A quantum dot of twelve unit cubes in two layers

Layer 1:
A B ·
C D ·
E F ·

Layer 2:
· G H
I J ·
K L ·

Layers are stacked along z, with x to the right and y up the page. Bound the lowest eigenvalue λ of the continuum −∇² in the union of A to L, with ψ = 0 on its surface. Where is the coarse lower bound's slack?

Bounds are rounded outwards (lower ones down, upper ones up). Gaps come from the printed bounds.

Enlarging the dot lowers λ, so the enclosing 3×3×2 box gives λ ≥ π²(1/9 + 1/9 + 1/4) ≥ 4.660. The ball of the same volume 12, with a radius just under 1.4203, lies lower too (Faber–Krahn), so λ ≥ π²/1.4203² ≥ 4.892. Along a wall-to-wall chord of length ℓ, the kinetic energy is at least π²/ℓ² per unit probability. Summed over the axis-parallel chords through a point, 1/ℓ² is 1/9 + 1/4 + 1/4 = 11/18 in B, C, D, E, F, G, J and L; 1/4 + 1/4 + 1/4 = 3/4 in I and K; 1/9 + 1/4 + 1 = 49/36 in A; 1/4 + 1 + 1 = 9/4 in H. So λ ≥ 11π²/18 ≥ 6.031.

A plane section, which costs at least its own lowest level (certified separately), can replace two of the chords. Each cube then pays for its section and for the chord normal to it.

normal | sections and their lower bounds | a cheapest cube | λ ≥
x | BDFGJL 3.56; ACEIK 4.69; H 19.73 | B: 3.56 + π²/4 | 6.02
y | CDIJ, EFKL 4.93; ABGH 8.58 | C: 4.93 + π²/9 | 6.02
z | ABCDEF 3.56; GHIJKL 4.66 | B: 3.56 + π²/4 | 6.02

The inscribed 2×2×2 box CDEFIJKL gives λ ≤ 3π²/4 ≤ 7.403. A better trial state mixes the normalized ground states of three boxes, each extended by zero: u₁ on CDEFIJKL (2×2×2, level 7.403), u₂ on ABCDEF (2×3×1, level 13.44) and u₃ on BDFGJL (1×3×2, level 13.44). Where they overlap, (∫uᵢuⱼ, ∫∇uᵢ·∇uⱼ) is (0.486, 2.94) for u₁u₂ and u₁u₃; (0.360, 2.18) for u₂u₃. These are rounded to the safe side, and ψ = 10u₁ + u₂ + u₃ has ∫ψ² ≥ 122.16 and ∫|∇ψ|² ≤ 889.14, so λ ≤ 7.279.

Hersch's method gives each shared face its own number p, and adds p∫ψ² over that face to the energy on one side and −p∫ψ² on the other, which changes nothing in total. Each cube then separates into intervals with these Robin coefficients at their ends (∞ at walls), and λ is at least the lowest cube's level. The table gives each interval's two coefficients and its ground state, with rounded constants and coordinates measured within the cube, and adds up the exact levels, each rounded down.

cube | x ends: ground state | y | z | level ≥
A | (∞, −1): x | (−1.9, ∞): sinh(1.80(1−y)) | (∞, ∞): sin(πz) | −3.24 + 9.86 = 6.62
B | (1, ∞): sin(2.03(1−x)) | (−1.2, ∞): sinh(0.790(1−y)) | (∞, 0.4): sin(1.79z) | 4.11 − 0.63 + 3.20 = 6.68
C | (∞, −0.1): sin(1.50x) | (0.2, 1.9): sin(1.18(1−y) + 0.56) | (∞, 0.3): sin(1.74z) | 2.26 + 1.39 + 3.03 = 6.68
D | (0.1, ∞): sin(1.63(1−x)) | (0.4, 1.2): cos(1.14y − 0.34) | (∞, 0.1): sin(1.63z) | 2.66 + 1.31 + 2.66 = 6.63
E | (∞, 0): sin(πx/2) | (∞, −0.2): sin(1.43y) | (∞, −0.1): sin(1.50z) | 2.46 + 2.05 + 2.26 = 6.77
F | (0, ∞): cos(πx/2) | (∞, −0.4): sin(1.26y) | (∞, 0.1): sin(1.63z) | 2.46 + 1.59 + 2.66 = 6.71
G | (∞, 3.6): sin(2.53x) | (−1.4, ∞): sinh(1.14(1−y)) | (−0.4, ∞): sin(1.26(1−z)) | 6.39 − 1.31 + 1.59 = 6.67
H | (−3.6, ∞): sinh(3.59(1−x)) | (∞, ∞): sin(πy) | (∞, ∞): sin(πz) | −12.93 + 9.86 + 9.86 = 6.79
I | (∞, −0.4): sin(1.26x) | (0.4, ∞): sin(1.79(1−y)) | (−0.3, ∞): sin(1.35(1−z)) | 1.59 + 3.20 + 1.82 = 6.61
J | (0.4, ∞): sin(1.79(1−x)) | (0.2, 1.4): cos(1.09y − 0.18) | (−0.1, ∞): sin(1.50(1−z)) | 3.20 + 1.18 + 2.26 = 6.64
K | (∞, 0): sin(πx/2) | (∞, −0.4): sin(1.26y) | (0.1, ∞): sin(1.63(1−z)) | 2.46 + 1.59 + 2.66 = 6.71
L | (0, ∞): cos(πx/2) | (∞, −0.2): sin(1.43y) | (−0.1, ∞): sin(1.50(1−z)) | 2.46 + 2.05 + 2.26 = 6.77

Hence λ ≥ 6.61, set by I, which beats the planes' 6.02. Subdividing tightens this. Each row below uses the optimal p on its grid for the lower bound, and Rayleigh–Ritz with piecewise triquadratic functions for the upper one. Graded parts grow as 1:3:5 from both ends.

parts per side | numbers p | functions | lower | upper | gap/upper | time
1 | 18 | 39 | 6.69 | 7.05 | 5.1% | 10 ms
2 equal | 216 | 511 | 6.79 | 6.97 | 2.6% | 40 ms
4 equal | 2016 | 5055 | 6.865 | 6.942 | 1.1% | 0.4 s
4 graded | 2016 | 5055 | 6.885 | 6.937 | 0.75% | 0.5 s
6 graded | 7128 | 18239 | 6.907 | 6.934 | 0.39% | 5.1 s

With undivided cubes, the best p makes all 12 levels equal, and their Lagrange multipliers act as probabilities. On the best trial state the 12 inequalities have a total slack of 6.934 − 6.69 ≈ 0.24. The shares, uncertified, are:

cube | multiplier | trial probability | slack
D | 17.4% | 16.9% | 12.0%
J | 15.9% | 14.8% | 29.5%
C | 15.2% | 14.6% | 23.3%
I | 11.8% | 11.8% | 7.2%
F | 8.2% | 10.0% | 0.2%
L | 8.1% | 9.7% | 0.2%
E | 8.2% | 9.7% | 0.2%
K | 8.5% | 9.4% | 1.2%
B | 3.0% | 1.6% | 8.9%
G | 2.2% | 0.8% | 12.1%
A | 1.3% | 0.7% | 4.7%
H | 0.2% | <0.1% | 0.5%